Particular solutions in a notched heptagon

The vertices are A(0, 0), B(6, 0), C(7, 5), D(2, 6), E(1, 6), F(2, 4) and G(0, 2), anticlockwise. Enclose the lowest eigenvalues of the continuum −∇² with hard walls.

Bounds are rounded outwards (lower ones down, upper ones up), and the relative error ε is rounded up.

In polar coordinates about a corner, with θ = 0 on the next side and continuous across the polygon, write [ν] = J_ν(0.821r) sin νθ. If ν is a multiple of 180°/angle, this vanishes on both adjacent sides. The sum u of the terms below solves −∇²u = 0.821²u exactly, and is fitted to be small on the walls. Every fit starts from an accurate finite-element estimate of the level.

corner | angle | terms | r, θ at (4, 2.5) | value there
A | 90° | 0.38[2] − 0.91[4] | 4.717, 32.0° | −0.0532
B | 101.31° | 1[1.777] + 0.22[3.553] | 3.202, 50.0° | 0.4996
C | 90° | 2.15[2] − 0.11[4] | 3.905, 51.1° | 1.0228
D | 168.69° | −1.36[1.067] + 3.1[2.134] − 1.52[3.201] | 4.031, 119.7° | −1.8922
E | 63.43° | 0.96[2.838] | 4.610, 14.0° | 0.2678
F | 251.57° | 1.13[0.716] + 0.91[1.431] − 1.56[2.147] − 0.74[2.862] + 2.28[3.578] | 2.500, 98.1° | 1.2365
G | 135° | 0.12[4/3] + 0.27[8/3] | 4.031, 97.1° | −0.0781

side | u at its midpoint, corner by corner | proved bound on its size along the side
AB | −0.0299 + 0.6299 − 0.1087 − 0.6026 + 0.1031 = −0.0082 | 0.017
BC | −0.3942 − 1.0171 + 0.2376 + 1.2484 − 0.0787 = −0.0040 | 0.012
CD | 0.0556 + 0.1349 + 0.1228 − 0.2703 − 0.0348 = 0.0082 | 0.013
DE | 0.3019 − 0.3014 + 0.0114 − 0.0866 + 0.0884 = 0.0137 | 0.014
EF | 0.3288 − 0.2191 + 0.1486 − 0.3036 + 0.0440 = −0.0013 | 0.0074
FG | 0.1776 − 0.0671 − 0.0739 + 0.1920 − 0.2260 = 0.0026 | 0.011
GA | −0.0643 − 0.6729 + 1.1427 − 0.4012 + 0.0042 = 0.0085 | 0.013

On the disc of radius 2.45 about (4, 2.5), the angular mean of u is 1.003 J₀(0.821r), whose square integrates to 1.003²π×2.45²(J₀² + J₁²), with J₀ = 0.217 and J₁ = 0.576 at the rim. So ‖u‖ ≥ 2.68. Then ε = (wall maximum)√area/‖u‖ ≤ 0.017√32/2.68 ≤ 0.036, and Moler–Payne puts a level between 0.821²/(1 ± ε), in [0.650, 0.700]. It is λ₁, since finite elements prove λ₂ ≥ 1.45. Longer sums, with the wavenumber refitted, give:

terms | relative error ε | lower | upper | time
24 | 0.0030 | 0.6725 | 0.6767 | 0.4 s
32 | 0.00026 | 0.67443 | 0.67479 | 0.4 s
40 | 2.8×10⁻⁵ | 0.674595 | 0.674634 | 0.5 s
48 | 9.4×10⁻⁶ | 0.674607 | 0.674621 | 0.5 s

With one corner left out and all 40 terms placed at the others, ε is 0.28 without F (ν = 0.716), 0.0077 without G (ν = 4/3), 0.0039 without B (ν = 1.777), 0.0015 without D (ν = 1.067), 3.9×10⁻⁵ without A (ν = 2), 3.7×10⁻⁵ without C (ν = 2) and 2.8×10⁻⁵ without E (ν = 2.838).

Higher levels are enclosed in the same way, and numbered by finite-element bounds on their neighbours.

level | the one before ≤ | the next ≥ | ε, 48 terms | enclosure
2 | 0.675 | 1.79 | 1.3×10⁻⁵ | 1.464739 to 1.464778
3 | 1.47 | 2.40 | 2.3×10⁻⁵ | 1.817706 to 1.817791
4 | 1.82 | 3.09 | 4.9×10⁻⁵ | 2.43597 to 2.43622